Moment bounds for two spin-3/2 ions joined by a ligand at 105°

The cluster has eight orbitals and 10 electrons, with model parameters in eV:
- ions A and B: orbitals d₁, d₂ and d₃ at ε = −7.6; U = 4, J = 0.6
- ligand L: orbitals x and y at ε = −6; U = 4, J = 1.2
Each atom has Σ εᵢnᵢ + U Σ nᵢ↑nᵢ↓, plus Kanamori's (U − 5J/2)nᵢnⱼ − 2J Sᵢ·Sⱼ + J(c†ᵢ↑c†ᵢ↓cⱼ↓cⱼ↑ + h.c.) for each pair of its orbitals. The hopping −t Σσ (c†ᵢσ cⱼσ + h.c.) has t = 0.48 for A(d₁)–L(x); t = −0.48 for B(d₁)–L(x); t = 0.37 for A(d₁)–L(y) and B(d₁)–L(y).

E(S) is this finite model's lowest energy with total spin S, measured from −44.4 eV, the rounded minimum without hopping. Do high-degree operators on single atoms or bilinears between atoms give the better lower bound?

Bounds are rounded outwards (lower ones down, upper ones up). Gaps and percentages come from the printed numbers, and those marked ≤ are rounded up.

Writing n(s) for n electrons with spin s, the interacting atoms have these lowest energies at and near their fillings:
- A and B: 2(0) at −11.8; 2(1) at −13; 3(1/2) at −14.4; 3(3/2) at −16.2; 4(0) at −13; 4(1) at −14.2
- L: 2(0) at −9.2; 2(1) at −11.6; 3(1/2) at −12; 4(0) at −12

Without hopping, a lowest state has 3(3/2) on A, 4(0) on L and 3(3/2) on B, at −16.2 − 12 − 16.2. With it, numerical eigenvectors give E(0) ≤ −0.3329, E(1) ≤ −0.33339, E(2) ≤ −0.33422 and E(3) ≤ −0.33546. For certified lower bounds we minimize ⟨H⟩ over symmetric moments that make ⟨X†Y⟩ positive semidefinite for X and Y in one list for the whole cluster, in a state annihilated by Σnᵢ − 10, by the total Sᶻ − S and S⁺, and by operators that lead to an impossible sector. The list always has 1, c, c† and the bilinears within each atom.

One route adds the bilinears between atoms, which gives the D, Q and G conditions. The other makes each interacting atom's density matrix positive, and adds the spin-½ parts of its cubic operators c†cc and quintic ones c†c†ccc, with adjoints, in which just one orbital, a hopping one, appears an odd number of times. For example, with A's orbitals numbered in order, the commutator of c₁↑ with that atom's energy is −7.6c₁↑ + 4n₁↓c₁↑ + 2.2n₂↑c₁↑ + 2.8n₂↓c₁↑ − 0.6S⁻₂c₁↓ + 0.6c†₁↓c₂↓c₂↑ + 2.2n₃↑c₁↑ + 2.8n₃↓c₁↑ − 0.6S⁻₃c₁↓ + 0.6c†₁↓c₃↓c₃↑. Spin dressing adds Sᶻc↑ + S⁻c↓, with an ion's spin and another atom's hopping electron.

constraints | moments for each S | seconds | E(1) ≥ | E(2) ≥ | E(3) ≥ | gap/|E(2)|
atomic density matrices | 249, 249, 249 | 0.7 | −0.4257 | −0.3920 | −0.3373 | 17%
those + cubic | 489, 489, 489 | 2.2 | −0.3532 | −0.3467 | −0.33547 | 3.7%
those + cubic + quintic | 1769, 1769, 1769 | 83 | −0.3516 | −0.3458 | −0.33547 | 3.5%
DQG | 364, 364, 364 | 1.3 | −0.33436 | −0.33424 | −0.33547 | ≤0.01%
DQG + atomic density matrices | 447, 447, 447 | 4.1 | −0.33428 | −0.33424 | −0.33547 | ≤0.01%
both routes | 1887, 1887, 1887 | 148 | −0.33425 | −0.33424 | −0.33547 | ≤0.01%
both + spin dressing | 2343, 2343, 2343 | 248 | −0.33355 | −0.33424 | −0.33547 | ≤0.01%

For the quintet, which hopping takes down to −0.334 eV, DQG ends within 0.02 meV, while the atomic route leaves 11.58 meV. The trial states put the quintet 1.24 meV above the septet, and the table proves at least 1.22 meV. These are some uncertified optimal moments for S = 2, each rounded on its own, where a hop is Σσ (c†c + h.c.).

mean of | first row | with cubic | DQG | last row | trial state, symmetrized
electrons in A(d₁) | 1.000 | 1.054 | 1.069 | 1.069 | 1.069
electrons in A(d₂) | 1.048 | 1.011 | 1.000 | 1.000 | 1.000
electrons in L(x) | 1.860 | 1.903 | 1.914 | 1.914 | 1.914
electrons in L(y) | 1.950 | 1.943 | 1.947 | 1.947 | 1.947
electrons in B(d₁) | 1.000 | 1.054 | 1.069 | 1.069 | 1.069
electrons in B(d₂) | 1.048 | 1.011 | 1.000 | 1.000 | 1.000
spin squared on A | 3.583 | 3.615 | 3.629 | 3.629 | 3.629
spin squared on B | 3.583 | 3.615 | 3.629 | 3.629 | 3.629
hop A(d₁)–L(x) | 0.598 | 0.433 | 0.400 | 0.400 | 0.400
hop A(d₁)–L(y) | 0.269 | 0.324 | 0.312 | 0.312 | 0.312
hop L(x)–B(d₁) | −0.598 | −0.433 | −0.400 | −0.400 | −0.400
hop L(y)–B(d₁) | 0.269 | 0.324 | 0.312 | 0.312 | 0.312
spin product of A and B | −0.669 | −0.694 | −0.718 | −0.718 | −0.718

Scaling every hopping changes the comparison as follows, leaving out S = 3 (within 1 meV throughout).

S | factor | E(S) ≤ | with cubic | gap | DQG | gap
1 | 0.25 | −0.022793 | −0.02291 | 0.51% | −0.022801 | ≤0.04%
1 | 0.5 | −0.089344 | −0.0910 | 1.9% | −0.089428 | 0.094%
1 | 2 | −1.1100 | −1.266 | 14% | −1.1167 | 0.60%
1 | 4 | −3.1622 | −3.828 | 21% | −3.381 | 6.9%
2 | 0.25 | −0.022799 | −0.022872 | 0.32% | −0.022800 | ≤0.01%
2 | 0.5 | −0.089419 | −0.0905 | 1.2% | −0.089421 | ≤0.01%
2 | 2 | −1.11490 | −1.2139 | 8.9% | −1.11502 | ≤0.02%
2 | 4 | −3.1685 | −3.676 | 16% | −3.2199 | 1.6%